Delsarte–Yudin and Cohn–Woo three-point bounds for 17 particles on the sphere S⁷ with the long-range repulsion −r^(3/2)

N = 17 classical particles lie on the unit sphere in ℝ⁸, and r is the chord between two. The energy E sums −r^(3/2) over all 136 pairs, and E₀ is its minimum.

Bounds are rounded outwards (lower ones down, upper ones up). The percentages that pairs and triples leave or close come from the printed bounds.

With t = x·y = 1 − r²/2, a pair has f(t) = −(2 − 2t)^(3/4). The zonal polynomials of S⁷ are P₁ = t, P₂ = (8t² − 1)/7, P₃ = (10t³ − 3t)/7, P₄ = (40t⁴ − 20t² + 1)/21, … By the addition theorem, each structure factor S_k = 1 + (2/17) Σ_pairs P_k(t) is a sum of squares. For h = Σ c_k P_k,
E = 144.5 c₀ − 8.5 h(1) + Σ_pairs (f − h) + 8.5 Σ_(k≥1) c_k S_k,
so E₀ ≥ 144.5 c₀ − 8.5 h(1) if h ≤ f and c₁, c₂, … ≥ 0.

Where should h touch f? The uniform moments are ⟨t^j⟩ = 0, 1/8, 0, 3/80, … If S₁ to S_m vanished, a particle's 16 partners would have Σ t^j = 17⟨t^j⟩ − 1 = −1, 9/8, −1, −29/80, … up to j = m. Rule m, the Gauss or Radau quadrature for these sums, puts w partners at each root t of a polynomial. As f's derivatives are nonnegative, its Hermite interpolant there is an h ≤ f. Each has c_k ≥ 0, and proves E₀ ≥ 8.5 Σ w f. The last column is the rule's own 1 + Σ w P_(m+1)(t), which no real configuration can make negative. All entries are calculated from the unrounded t and w.
m | polynomial | t (w) | f(t) | lower bound | S_(m+1)
1 | 16t + 1 | −1/16 (16) | −1.760 | −239.37 | −1.2
2 | (t + 1)(120t − 1) | −1 (1.12), 0.008 (14.88) | −2.828, −1.671 | −238.3480 | −0.18
3 | 64t² + 56t − 1 | −0.893 (1.41), 0.018 (14.59) | −2.714, −1.660 | −238.3163 | 2.4
At m = 4, the rule has a root outside (−1, 1). Rule 3 has S₅ = 0.54, S₆ = 1.0, S₇ = 0.75, S₈ = 1.3, S₉ = 1.0, and nothing negative up to k = 16, so by duality those degrees add nothing.

For an explicit h of degree 3, round the nodes to −0.9, −0.9, 0, 0 (doubled where h is tangent). Calculated unrounded and shown to 6 decimals, f's divided differences are
order 0: −2.721684, −2.721684, −1.681793, −1.681793
order 1: 1.074349, 1.155435, 1.261345
order 2: 0.090095, 0.117678
order 3: 0.030647
h = −2.721684 + 1.074349(t + 0.9) + 0.090095(t + 0.9)² + 0.030647(t + 0.9)²t
= −1.681793 + 1.261345t + 0.14526t² + 0.030647t³
= −1.663635 + 1.270539 P₁ + 0.127103 P₂ + 0.021453 P₃.
Here f − h = (t + 0.9)²t² f⁽⁴⁾(ξ)/24 ≥ 0, h(1) = −0.24454 and E₀ ≥ −238.317.

Could real particles follow rule 3? Call its shells A, B. The polynomials ℓ_a = Σ ℓ_ak P_k that are 1 on shell a and 0 on the others are 0.0192 − 1.0989 P₁, 0.9808 + 1.0989 P₁. Sums of their products would be uniform averages, so a pair in shell c, at t, would carry 17 Σ ℓ_ak ℓ_bk P_k(t)/n_k − ℓ_a(1)δ_bc − ℓ_b(1)δ_ac triangles with the other sides a and b, where n_k = 1, 8 counts harmonics. The table uses the unrounded t and ℓ.
ab on c | Gram determinant | count
AA on A | −2.812 | −0.125
AB on A | −0.566 | 0.531
BB on A | 0.202 | 14.062
AA on B | −0.566 | 0.051
AB on B | 0.202 | 1.355
BB on B | 0.999 | 12.238
The count is negative for AA on A. The count is positive, although a negative determinant forbids the triangle, for AB on A and AA on B. About one particle, each of its B partners would see others at azimuthal cosines −0.893 (×1.355), 0.017 (×12.238), so (from the unrounded values) their structure factors on S⁶ would start 0, 0, 0.05, 2.41, 0.61, 0.91.

For three distinct particles x, y, z let u = x·y, v = x·z, p = y·z − uv and q = (1 − u²)(1 − v²). The zonal polynomials of the azimuths about x become Q₀ = 1, Q₁ = p, Q₂ = (7p² − q)/6, Q₃ = (3p³ − pq)/2, Q₄ = (33p⁴ − 18p²q + q²)/16, Q₅ = (143p⁵ − 110p³q + 15pq²)/48, … Averaged over triples, M_k[i, j] = 15⟨u^i v^j Q_k⟩ + ⟨u^(i+j) (1 − u²)^k⟩ is positive semidefinite, by the same addition theorem, and the Gram determinant requires q ≥ p². A semidefinite program adds this up to total degree D, and interval arithmetic verifies its bound.
D | moments | nearest shells t (w) with w > 0.06, uncertified | lower bound | seconds
6 | 22 | −1 (0.9), −0.57 (0.7), 0.02 (14.2), 0.26 (0.2) | −238.3089 | 0.2
8 | 40 | −1 (0.8), −0.89 (0.3), −0.09 (6.2), 0.06 (8.4), 0.28 (0.3) | −238.3000 | 0.2
10 | 66 | −1 (0.9), −0.81 (0.1), −0.32 (0.3), −0.06 (8.2), 0.09 (6.4) | −238.2988 | 0.6
12 | 101 | …, −0.88 (0.1), −0.66 (0.1), −0.1 (5.2), 0.05 (9.3), 0.26 (0.4) | −238.2982 | 2.3
14 | 146 | …, −0.78 (0.2), −0.25 (0.4), −0.05 (7.6), 0.07 (6.7), 0.3 (0.2) | −238.2974 | 3.7
16 | 203 | −1 (0.9), −0.8 (0.2), −0.09 (5.1), 0.04 (9.2), 0.21 (0.6) | −238.2973 | 11
At D = 16 the partners aren't all resolved into sharp shells. Each t is a group's mean, and the rms spread about the means is 0.03.

The best of 1000 numerical descents has, numerically, 3 kinds of site (8 + 8 + 1). Its pairs lie at t = −0.992 (×8), −0.325 (×8), −0.097 (×28), −0.022 (×28), 0.067 (×56), 0.200 (×8), where f = −2.820, −2.077, −1.803, −1.710, −1.596, −1.422 (at the unrounded t). Its verified energy gives −238.2973 ≤ E₀ ≤ −238.2844. Random positions average −225.80, so the correlation energy (the amount that the upper bound saves) is 12.48. Pairs alone leave 0.26% of the correlation energy. Triples close 23.2% of that at D = 6, 51.1% at D = 8, 54.9% at D = 10, 56.7% at D = 12, 59.2% at D = 14 and 59.6% at D = 16, leaving 0.10%.

At D = 8 the gain over pairs (uncertified) falls to 90% without q ≥ p², 72% without M₀, 33% without M₁ and 48% without M₂. It stays above 95% without any one of M₃ and M₄. At D = 16, S₁ to S₅ are 0, 0.0023, 0.016, 2.5, 0.12 in the relaxed optimum (where 0 means under 10⁻⁴) and 1.7×10⁻⁷, 0.00013, 0.081, 2.4, 0.14 in the trial. On the trial, the certificate's slack comes from penalized triangles (72%), M₀ (14%), M₂ (6%) and smaller terms (8%). No pair's slack can exceed the gap, so interval bounds on it show that a ground state has every r ≥ 0.15.